An organic radical with 18 nuclei, in a field

An electron spin 1/2 has H = 500 Sᶻ + Σ A S·I (model values, MHz) with 1 × ¹⁴N (I = 1, A = 50), 2 × ¹H (I = 1/2, A = 24), 6 × ¹⁹F (I = 1/2, A = 8) and 9 × ¹H (I = 1/2, A = 6). Bound the lowest energy E at M = Sᶻ + Σ Iᶻ = −7, 0 and 3.

Bounds are rounded outwards (lower ones down, upper ones up), and the pieces' minima and the coefficients in Hψ/ψ are rounded down. Gains and percentages come from the printed bounds.

A star of bonds has no sign problem, so by Perron–Frobenius each group's total spin K is maximal in the lowest state, K = (1, 1, 3, 9/2). Give each a piece A S·K + βSᶻ − μm, with m = Sᶻ + Kᶻ. These sum to H − μM if Σβ = 500 + 3μ, and then E ≥ μM + the sum of their minima. Their lower Breit–Rabi levels are −A/4 − μm − ½√(A²(K+½)² + 2Aβm + β²), or AK/2 ± β/2 − μm in the stretched states m = ±(K+½). With μ = 0, β = (263, 127, 60, 50) gives E ≥ −160.777 − 77.542 − 43.183 − 39.579 = −321.081 at every M.

Barta's bound is E ≥ min Hψ/ψ for any ψ > 0, with the off-diagonal elements made negative. View a group as 2K qubits with n up, and take ψ = Π zⁿ. To the diagonal energy, flip-flops add −Σ|A|z(2K − n)/2 with the electron up, and −Σ|A|n/(2z) with it down.

M = −7. The basis state Sᶻ = −1/2, Kᶻ = (1, 0, −3, −9/2) gives E ≤ −(500 + 50×1 − 8×3 − 6×9/2)/2 = −249.5. With μ = −14 the minima are:
  A = 50, β = 266.4, at m = 1/2: −12.5 + 7 − ½√(75² + 13320 + 266.4²) ≥ −155.429
  A = 24, β = 151.6, at m = −1/2: −6 − 7 − ½√(36² − 3638.4 + 151.6²) ≥ −84.834
  A = 8, β = 19.6, at m = −7/2 (stretched): 12 − 9.8 − 49 ≥ −46.800
  A = 6, β = 20.4, at m = −5 (stretched): 13.5 − 10.2 − 70 ≥ −66.700
So E ≥ −155.429 − 84.834 − 46.800 − 66.700 + 98 = −255.763. With z = (6.58, 4.58, 0.377, 0.258), Hψ/ψ is at least:
  electron up, Σn = 2: −267.434 + 189.5n₁ + 66.96n₂ + 5.508n₃ + 3.774n₄, least at (0, 0, 0, 2): −259.886
  electron down, Σn = 3: −187.5 − 28.8n₁ − 14.621n₂ − 14.611n₃ − 14.628n₄, least at (2, 0, 0, 1): −259.728
So E ≥ −259.886 by Barta. Diagonalizing 28 states certifies [−252.9090, −252.9089], with ⟨Kᶻ⟩ ≈ (0.98, 0.004, −3.00, −4.50).

M = 0. The basis state Sᶻ = −1/2, Kᶻ = (1, 1, 3, −9/2) gives E ≤ −(500 + 50×1 + 24×1 + 8×3 − 6×9/2)/2 = −285.5. With μ = −3.5 the minima are:
  A = 50, β = 209, at m = 1/2: −12.5 + 1.75 − ½√(75² + 10450 + 209²) ≥ −132.976
  A = 24, β = 101, at m = 1/2: −6 + 1.75 − ½√(36² + 2424 + 101²) ≥ −63.244
  A = 8, β = 83, at m = 3/2: −2 + 5.25 − ½√(28² + 1992 + 83²) ≥ −45.906
  A = 6, β = 96.5, at m = −3: −1.5 − 10.5 − ½√(30² − 3474 + 96.5²) ≥ −53.044
So E ≥ −132.976 − 63.244 − 45.906 − 53.044 = −295.17. With z = (5.29, 5.29, 5.29, 1.71), Hψ/ψ is at least:
  electron up, Σn = 9: −377.09 + 157.25n₁ + 75.48n₂ + 25.16n₃ + 8.13n₄, least at (0, 0, 0, 9): −303.92
  electron down, Σn = 10: −187.5 − 29.726n₁ − 14.269n₂ − 4.757n₃ − 4.755n₄, least at (2, 2, 6, 0): −304.032
So E ≥ −304.032 by Barta. Diagonalizing 124 states certifies [−288.5334, −288.5333], with ⟨Kᶻ⟩ ≈ (0.99, 1.00, 2.92, −4.42).

M = 3. The basis state Sᶻ = −1/2, Kᶻ = (1, 1, 3, −3/2) gives E ≤ −(500 + 50×1 + 24×1 + 8×3 − 6×3/2)/2 = −294.5. With μ = −3.1 the minima are:
  A = 50, β = 215, at m = 1/2: −12.5 + 1.55 − ½√(75² + 10750 + 215²) ≥ −136.050
  A = 24, β = 104, at m = 1/2: −6 + 1.55 − ½√(36² + 2496 + 104²) ≥ −64.882
  A = 8, β = 65.7, at m = 3/2: −2 + 4.65 − ½√(28² + 1576.8 + 65.7²) ≥ −38.208
  A = 6, β = 106, at m = −1: −1.5 − 3.1 − ½√(30² − 1272 + 106²) ≥ −56.716
So E ≥ −136.050 − 64.882 − 38.208 − 56.716 − 9.3 = −305.156. With z = (5.77, 5.77, 9.18, 12.6), Hψ/ψ is at least:
  electron up, Σn = 12: −800 + 169.25n₁ + 81.24n₂ + 40.72n₃ + 40.8n₄, least at (0, 0, 6, 6): −310.88
  electron down, Σn = 13: −187.5 − 29.333n₁ − 14.08n₂ − 4.436n₃ − 3.239n₄, least at (2, 2, 6, 3): −310.659
So E ≥ −310.88 by Barta. Diagonalizing 98 states certifies [−297.8472, −297.8471], with ⟨Kᶻ⟩ ≈ (0.99, 0.99, 2.88, −1.38).

Each bound's distance from the upper end of E's enclosure, relative to that end's gain below the basis state. The last two bounds optimize a log ψ that is quadratic in the n's:
M | gain | pieces | Barta | quadratic, lower | quadratic, upper
−7 | 3.4089 | 84% | 205% | −253.005 (2.8%) | −252.9083 (0.018%)
0 | 3.0333 | 219% | 511% | −289.11 (19%) | −288.5321 (0.040%)
3 | 3.3471 | 218% | 389% | −298.80 (28%) | −297.8412 (0.18%)